Choosing moments to bound the energy of the cation of oxazole in the Hubbard model

The neutral parent is C₃H₃NO, with the SMILES c1cocn1. Its five heavy atoms, numbered in that order, have one π orbital each, and the five bonds are 1–2–3–4–5 and 1–5. The Hamiltonian is H = −t Σ hᵢⱼ + Σ εᵢnᵢ + U Σ nᵢ↑nᵢ↓, where hᵢⱼ = Σσ (c†ᵢσ cⱼσ + h.c.) hops along a bond. Here t = 1 and U = 8, so energies are in units of t. The site energy εᵢ is −6 on oxygen 3, −0.5 on nitrogen 5, and 0 elsewhere.

E₀ is the lowest energy of this finite lattice model with five π electrons. Which of 11 families of constraints raise a lower bound on it most?

Bounds are rounded outwards (lower ones down, upper ones up), and in the table of candidates, shares between 1.5% and 2% are rounded down. Unless stated otherwise, gaps and percentages come from the printed numbers.

The Hückel levels are −6.326, −1.736, −0.680, 0.777 and 1.466, so five free electrons leave an open shell, with one in the orbital at −0.680, at a total of −16.80. With the interaction, the best determinant found gives E₀ ≤ −7.9658, and a numerical eigenvector of spin 1/2 over 100 determinants gives E₀ ≤ −8.5648. Their difference, 0.5990, serves as the correlation energy.

A ground state chosen with total Sᶻ = ½ makes the matrix ⟨A†B⟩ positive semidefinite for A, B in any list of operators, and has ⟨A†(Σnᵢ − 5)⟩ = ⟨A†(Sᶻ − ½)⟩ = 0, so the least ⟨H⟩ under these conditions is a lower bound. The first list has 1, cᵢσ, nᵢ, nᵢ↑nᵢ↓, cᵢ↑cᵢ↓, the spins Sᵢ and their adjoints. Operators that lead to an impossible sector are set to annihilate the state. There are 145 unknown moments, and the bound is −12.3542. No state has the optimal moments found. They make atom 1 empty, single and double with probabilities p₀ = 0.000, p₁ = 1.000 and p₂ = 0.000, for which Cauchy–Schwarz limits √(⟨h₁₂⟩² + ⟨h₁₅⟩²) to √(8p₁)(√p₀ + √p₂) = 0.00, yet they have √(1.171² + 1.171²) = 1.66.

At atom 1 the equations of motion are
  [c₁↑, H] = −c₂↑ − c₅↑ + 8n₁↓c₁↑,
  [n₁↓c₁↑, H] = 8n₁↓c₁↑ − (n₁↓c₂↑ − S⁻₁c₂↓ + c†₂↓c₁↑c₁↓) − (n₁↓c₅↑ − S⁻₁c₅↓ + c†₅↓c₁↑c₁↓).
They suggest some of these 11 candidates, each taken together with adjoints, spin-rotated images and i ↔ j:
- Hubbard operators: nᵢ↓cᵢ↑ on the 5 atoms
- bond hops: c†ᵢσ cⱼσ′ on the 5 bonds
- spin-dressed electrons: Sᶻᵢcⱼ↑ + S⁻ᵢcⱼ↓ on the 5 bonds
- charge-dressed electrons: nᵢcⱼ↑ on the 5 bonds
- pair-dressed holes: c†ⱼ↓cᵢ↑cᵢ↓ on the 5 bonds
- exchange operators: Sᵢ·Sⱼ on the 5 bonds
- spin-dressed Hubbard operators: Sᶻᵢ(nⱼ↓ − ½)cⱼ↑ + S⁻ᵢ(nⱼ↑ − ½)cⱼ↓ on the 5 bonds
- distant spin dressings: Sᶻᵢcₖ↑ + S⁻ᵢcₖ↓ on the 5 pairs i, k two bonds apart
- distant hops: c†ᵢσ cₖσ′ on the 5 pairs i, k two bonds apart
- two-site density matrices: ρ ⪰ 0 on the 5 bonds
- three-site density matrices: ρ ⪰ 0 on the 5 connected triples

Each round tries every candidate left. The table gives the share of the remaining gap that it closes, and the best is kept. A row ends when its family is kept. We stop after six rounds. Figures for sets whose bounds aren't printed use unrounded values.

candidate | round 1 | round 2 | round 3 | round 4 | round 5 | round 6
Hubbard operators | 85% | 50%
bond hops | 82% | 21% | 14% | 10% | 5% | 6%
spin-dressed electrons | 0% | 32% | 36%
charge-dressed electrons | 60% | 0.3% | 5% | 6% | 18% | 23%
pair-dressed holes | 58% | 1% | 5% | 7% | 19% | 25%
exchange operators | 0% | 0% | 0% | 0% | 3% | 4%
spin-dressed Hubbard operators | 0% | 4% | 18% | 40% | 60%
distant spin dressings | 0% | 24% | 25% | 45%
distant hops | 17% | 19% | 10% | 6% | 5% | 1.9%
two-site density matrices | 69% | 0% | 0% | 0% | 0% | 0%
three-site density matrices | 93%

round | added | moments | largest block | seconds for the kept set | E₀ ≥ | gap/correlation energy
1 | three-site density matrices | 1030 | 14 | 2.3 | −8.8312 | 44%
2 | Hubbard operators | 1030 | 14 | 2.2 | −8.6971 | 22%
3 | spin-dressed electrons | 1110 | 20 | 2.8 | −8.6490 | 14%
4 | distant spin dressings | 1345 | 30 | 4.4 | −8.6109 | 7.7%
5 | spin-dressed Hubbard operators | 1570 | 40 | 7.1 | −8.5832 | 3.1%
6 | pair-dressed holes | 1865 | 50 | 9.1 | −8.5786 | 2.3%

The spin-dressed electrons work together with the three-site density matrices: they raise the bound by under 0.001 in round 1, but by 0.085 in round 2. Once the three-site density matrices are in, the gain from Hubbard operators falls from 3.207 to 0.1341. Leaving one family out of the final set multiplies its gap by 3.8 (three-site density matrices), 3.8 (Hubbard operators), 4.1 (spin-dressed electrons), 3.2 (distant spin dressings), 2.7 (spin-dressed Hubbard operators) and 1.33 (pair-dressed holes).

Here are some uncertified moments of the optima found, beside the trial state's.

moment | round 1 | round 2 | round 6 | trial state
⟨n₁⟩ | 0.960 | 0.973 | 0.963 | 0.963
⟨n₂⟩ | 0.879 | 0.882 | 0.874 | 0.869
⟨n₃⟩ | 1.298 | 1.265 | 1.296 | 1.304
⟨n₄⟩ | 0.880 | 0.887 | 0.881 | 0.878
⟨n₅⟩ | 0.982 | 0.994 | 0.986 | 0.987
⟨n₁↑n₁↓⟩ | 0.038 | 0.033 | 0.031 | 0.031
⟨n₂↑n₂↓⟩ | 0.028 | 0.022 | 0.018 | 0.016
⟨n₃↑n₃↓⟩ | 0.309 | 0.275 | 0.305 | 0.313
⟨n₄↑n₄↓⟩ | 0.027 | 0.021 | 0.018 | 0.017
⟨n₅↑n₅↓⟩ | 0.046 | 0.042 | 0.040 | 0.041
⟨h₁₂⟩ | 0.733 | 0.576 | 0.466 | 0.423
⟨h₁₅⟩ | 0.765 | 0.761 | 0.845 | 0.896
⟨h₂₃⟩ | 0.963 | 0.929 | 0.925 | 0.937
⟨h₃₄⟩ | 0.946 | 0.900 | 0.876 | 0.880
⟨h₄₅⟩ | 0.723 | 0.586 | 0.489 | 0.452
⟨S₁·S₂⟩ | −0.317 | −0.239 | −0.120 | −0.073
⟨S₁·S₅⟩ | −0.375 | −0.464 | −0.555 | −0.604
⟨S₂·S₃⟩ | −0.319 | −0.343 | −0.328 | −0.329
⟨S₃·S₄⟩ | −0.313 | −0.332 | −0.304 | −0.300
⟨S₄·S₅⟩ | −0.319 | −0.262 | −0.157 | −0.117

With the multipliers checked in interval arithmetic, the families kept give −8.5786 ≤ E₀ ≤ −8.5648.